Density-matrix conditions for a seven-site cluster with nine bonds in the Hubbard model

The seven sites have one orbital each, and the nine bonds are 1–2–3–4–5–6, 1–6, 1–7, 2–5 and 3–6. The Hamiltonian is H = −t Σ hᵢⱼ + U Σ nᵢ↑nᵢ↓, where hᵢⱼ = Σσ (c†ᵢσ cⱼσ + h.c.) hops along a bond. Here t = 1 and U = 4, so energies are in units of t.

We bound E₀, the lowest energy of this finite lattice model with six electrons and any spin, by minimizing ⟨H⟩ under conditions that every two-electron density matrix obeys. The dual solutions are verified in interval arithmetic.

Bounds are rounded outwards (lower ones down, upper ones up). Gaps, gains and their percentages come from the printed numbers.

The one-electron levels are ±2.775, ±1.139 and 0 (three times), so six free electrons leave an open shell, with two in the three orbitals at 0. The best determinant found, which breaks spin symmetry with |n↑ − n↓| up to 0.76, gives E₀ ≤ −4.423 and a Lanczos vector of spin 0 over 1225 determinants gives E₀ ≤ −5.038, a correlation energy of 0.615.

Averaged over spin rotations and the four permutations of the sites that preserve H, the one- and two-electron density matrices have 287 distinct entries, which fix ⟨H⟩ and are tied by ⟨Σnᵢ⟩ = 6 and ⟨c†c(Σnᵢ − 6)⟩ = 0. Condition D asks for ⟨A†A⟩ ≥ 0 for every combination A of products cc, which gives blocks of 28 singlet and 21 triplet pairs. Alone, it lets all 15 electron pairs take the ground state of two electrons with the one-body terms divided by 5. That energy is at least −0.9536 for a singlet and −0.7830 for a triplet, so E₀ ≥ 15×(−0.9536) = −14.3040. This puts 5.33 electrons in one orbital.

Q does the same for c†c†, and G for c†c less a constant, with 49 charge and 49 spin operators. T1 and T2 ask for ⟨A†A + AA†⟩ ≥ 0 with A made of ccc or of c†cc, in which three-electron terms cancel; T2 has 343 spin-½ and 147 spin-3/2 operators. Symmetry splits the blocks further.

conditions | largest block | seconds | E₀ ≥ | gap/correlation energy
DQ | 17 | 0.09 | −6.305 | 206%
DG | 27 | 0.1 | −5.623 | 95%
DQG | 27 | 0.2 | −5.547 | 83%
DQG + T1 | 50 | 0.3 | −5.329 | 47%
DQG + T2 terms within a bond | 29 | 0.2 | −5.547 | 83%
DQG + T2 terms on any two sites | 71 | 0.3 | −5.497 | 75%
DQG + T1 + T2 | 155 | 1.9 | −5.224 | 30%

The optima found violate the missing conditions by these lowest eigenvalues, for A with a unit vector of coefficients over distinct products of spin orbitals.

optimum | Q (singlet, triplet) | G (charge, spin) | T1 (spin ½, 3/2) | T2 (spin ½, 3/2)
D | −1.8, −1.8 | −1.7, −11 | −1.9, −1.9 | −11, −11
DQ | imposed | −0.26, −0.30 | −0.10, −0.069 | −0.36, −0.35
DG | −0.044, ≥ 0 | imposed | −0.075, −0.035 | −0.12, −0.051
DQG | imposed | imposed | −0.047, −0.024 | −0.067, −0.045
DQG + T1 | imposed | imposed | imposed | −0.025, −0.033

A most violated T2 operator at the DQG optimum has 1%, 56% and 43% of its weight on one, two and three sites. Of the 0.323 that T1 and T2 gain together, T1 alone brings 67% and T2 within bonds 0%. Taking one block out of DQG lowers its unrounded bound by 0.525 for D's singlets, 0.255 for G's spin block, 0.075 for Q's singlets, 0.041 for G's charge block and 0.006 for D's triplets, and by under 0.001 for Q's triplets. Some of the uncertified optimal moments compare with the symmetry-averaged trial state's as follows.

moment | DQ | DQG | all five | trial state
⟨n₁⟩ | 0.878 | 0.874 | 0.867 | 0.800
⟨n₂⟩ | 0.860 | 0.859 | 0.848 | 0.890
⟨n₃⟩ | 0.854 | 0.840 | 0.867 | 0.940
⟨n₄⟩ | 0.833 | 0.848 | 0.838 | 0.759
⟨n₇⟩ | 0.860 | 0.882 | 0.865 | 0.782
⟨n₁↑n₁↓⟩ | 0.041 | 0.066 | 0.080 | 0.078
⟨n₂↑n₂↓⟩ | 0.015 | 0.032 | 0.042 | 0.058
⟨n₃↑n₃↓⟩ | 0.019 | 0.036 | 0.051 | 0.074
⟨n₄↑n₄↓⟩ | 0.017 | 0.029 | 0.040 | 0.041
⟨n₇↑n₇↓⟩ | 0.018 | 0.031 | 0.037 | 0.031
⟨h₁₂⟩ | 0.726 | 0.717 | 0.707 | 0.712
⟨h₁₇⟩ | 1.282 | 1.131 | 1.156 | 1.206
⟨h₂₃⟩ | 0.598 | 0.601 | 0.604 | 0.590
⟨h₃₄⟩ | 0.878 | 0.813 | 0.807 | 0.850
⟨S₁·S₂⟩ | −0.224 | −0.142 | −0.118 | −0.094
⟨S₁·S₇⟩ | −0.649 | −0.382 | −0.365 | −0.316
⟨S₂·S₃⟩ | −0.209 | −0.186 | −0.188 | −0.301
⟨S₃·S₄⟩ | −0.331 | −0.238 | −0.225 | −0.204
natural occupation 2 | 1.863 | 1.698 | 1.700 | 1.721
natural occupation 3 | 0.817 | 0.823 | 0.823 | 1.000
natural occupation 4 | 0.735 | 0.738 | 0.800 | 1.000
natural occupation 5 | 0.456 | 0.594 | 0.532 | 0.222

As U varies, the first three rungs give these lower bounds.

U | best determinant | trial spin | E₀ ≤ | DQ | DG | DQG | last gap/correlation energy
−4 | −15.667 | 0 | −16.116 | −61.081 | −16.360 | −16.332 | 48%
1 | −6.774 | 0 | −6.860 | −7.109 | −6.935 | −6.919 | 69%
2 | −5.794 | 0 | −6.098 | −6.723 | −6.331 | −6.294 | 64%
4 | −4.423 | 0 | −5.038 | −6.305 | −5.623 | −5.547 | 83%
8 | −3.178 | 0 | −3.929 | −5.952 | −5.044 | −4.925 | 133%
16 | −2.857 | 1 | −3.222 | −5.716 | −4.705 | −4.548 | 363%